Exactly solvable pieces for the SU(5) Heisenberg model on the trellis lattice, J = (1, 1, 1)

SU(5) spins, each with five colours, sit on the infinite trellis lattice (3³.4²). Its 2D cell has two sites (A1, A2), and A1(1,0) is A1 shifted by (1,0) cells. Each cell's five bonds form three symmetry classes:
class 1, J₁ = 1: A1–A1(1,0), A2–A2(1,0) (making chains)
class 2, J₂ = 1: A1–A2, A1–A2(1,0) (making chains)
class 3, J₃ = 1: A1–A2(0,1) (making dimers)
H = Σ J Pᵢⱼ counts each bond once, and Pᵢⱼ swaps two sites' colours. Bound the ground-state energy per site, e.

Decimal bounds are rounded outwards (lower ones down, upper ones up). Gaps and percentages come from the printed numbers.

Let pₖ be the mean of ⟨P⟩ over class k. The classes have 1, 1 and 1/2 bonds per site, so e = p₁ + p₂ + (1/2)p₃. An operator inequality on a small piece, averaged over its symmetry copies, constrains p₁, p₂ and p₃ in any state. Minimizing e under such constraints gives a lower bound. A piece's sites are numbered as listed. The sum C of all swaps within a set equals Σ (column − row) over the boxes of its Young diagram, which has at most five rows, and subsets' diagrams combine by the Littlewood–Richardson rule. Diagrams are given by row lengths, in the order of the C terms.

Single bonds allow −1 ≤ p₁, p₂, p₃ ≤ 1, so e ≥ −5/2, with the optimum p = (−1, −1, −1).

Stars.
(a) On the five-arm star {A1, A2, A1(1,0), A1(−1,0), A2(1,0), A2(0,1)}, P₁₂+P₁₃+P₁₄+P₁₅+P₁₆ = C(1…6) − C(2…6) has minimum −4, at [2,1⁴] [2,1³] (C = −9, −5), and next −3, for example at [2,2,1,1] [2,2,1] (C = −5, −2). Its bonds 1–3, 1–4 (class 1), 1–2, 1–5 (class 2) and 1–6 (class 3) give 2p₁ + 2p₂ + p₃ ≥ −4, which the last optimum's −5 violates.
By (a), e = (1/2)(2p₁ + 2p₂ + p₃) ≥ −2, now at p = (−1/2, −1, −1).

Simplices gain nothing, as p = (−1/2, −1, −1) still satisfies the one inequality kept for these pieces: p₁ + 2p₂ ≥ −3, from equal weights on the triangle {A1, A2, A2(1,0)}.

Complete multipartite pieces gain nothing, as p = (−1/2, −1, −1) still satisfies both inequalities kept for these pieces: 2p₁ + 2p₂ ≥ −4, from equal weights on the square {A1, A2, A1(−1,0), A2(1,0)} (opposite corners first); and 2p₁ + 2p₃ ≥ −4, from equal weights on the square {A1, A2(1,1), A1(1,0), A2(0,1)} (opposite corners first).

Pieces with weighted inner bonds gain nothing, as p = (−3/5, −9/10, −1) has the same energy and satisfies the earlier ones and all 33 inequalities kept for these pieces, which aren't listed here.

Trial states give upper bounds.
A group of n sites, antisymmetrized in n colours, has P = −1 inside. Between groups of n and m sites with s colours in common, ⟨P⟩ = s/(nm).
Colour {A1, A1(1,0), A2(1,0), A2(2,0)} with 1,2,3,4 and {A2, A1(−1,0), A2(−1,0), A1(−2,0)} with 1,2,3,5, and repeat by (3,−1) and (1,1). Then p₁ = (4 × (−1) + 4 × 3/16)/8 = −13/32, p₂ = (6 × (−1) + 2 × 3/16)/8 = −45/64 and p₃ = 3/16, so e ≤ −65/64 < −1.0156.
Colour {A1, A2, A1(1,0), A1(−1,0), A2(1,0)} with 1,2,3,4,5 and {A1(0,1), A2(0,1), A1(−1,1), A2(1,1), A2(−1,1)} with 1,2,3,4,5, and repeat by (3,−1) and (2,1). Then p₁ = (6 × (−1) + 4 × 1/5)/10 = −13/25, p₂ = (8 × (−1) + 2 × 1/5)/10 = −19/25 and p₃ = 1/5, so e ≤ −59/50 = −1.18.
Random colours have e = 1/2, and the second state gains 42/25 on that.

Each row keeps the pieces above it, except in the last column. Gaps run from the exact fractions above to the −59/50 of the second state, relative to that gain.
pieces added | inequalities kept for these pieces (the strongest for each left side) | e ≥ | gap | e ≥ from these and single bonds
single bonds | 6 | −2.5000 | 79% | −2.5000
stars | 13 | −2.0000 | 49% | −2.0000
simplices | 1 | −2.0000 | 49% | −2.5000
complete multipartite pieces | 2 | −2.0000 | 49% | −2.5000
pieces with weighted inner bonds | 33 | −2.0000 | 49% | −2.5000
Of the inequalities kept in all rows together, 45 aren't printed above, as no bound in the table needs them.

So −2.0000 ≤ e ≤ −1.1800. With e ≤ −59/50, single bonds and the lettered inequalities force p₁ ≤ 0.320; p₂ ≤ 0.320.

Varying J₃ alone needs no new inequality. The bound is then a broken line:
J₃ | optimal p | e ≥
0 to 1 | (−1, −1, 0) | −2
1 to 2 | (−3/5, −9/10, −1) | −3/2 − (1/2)J₃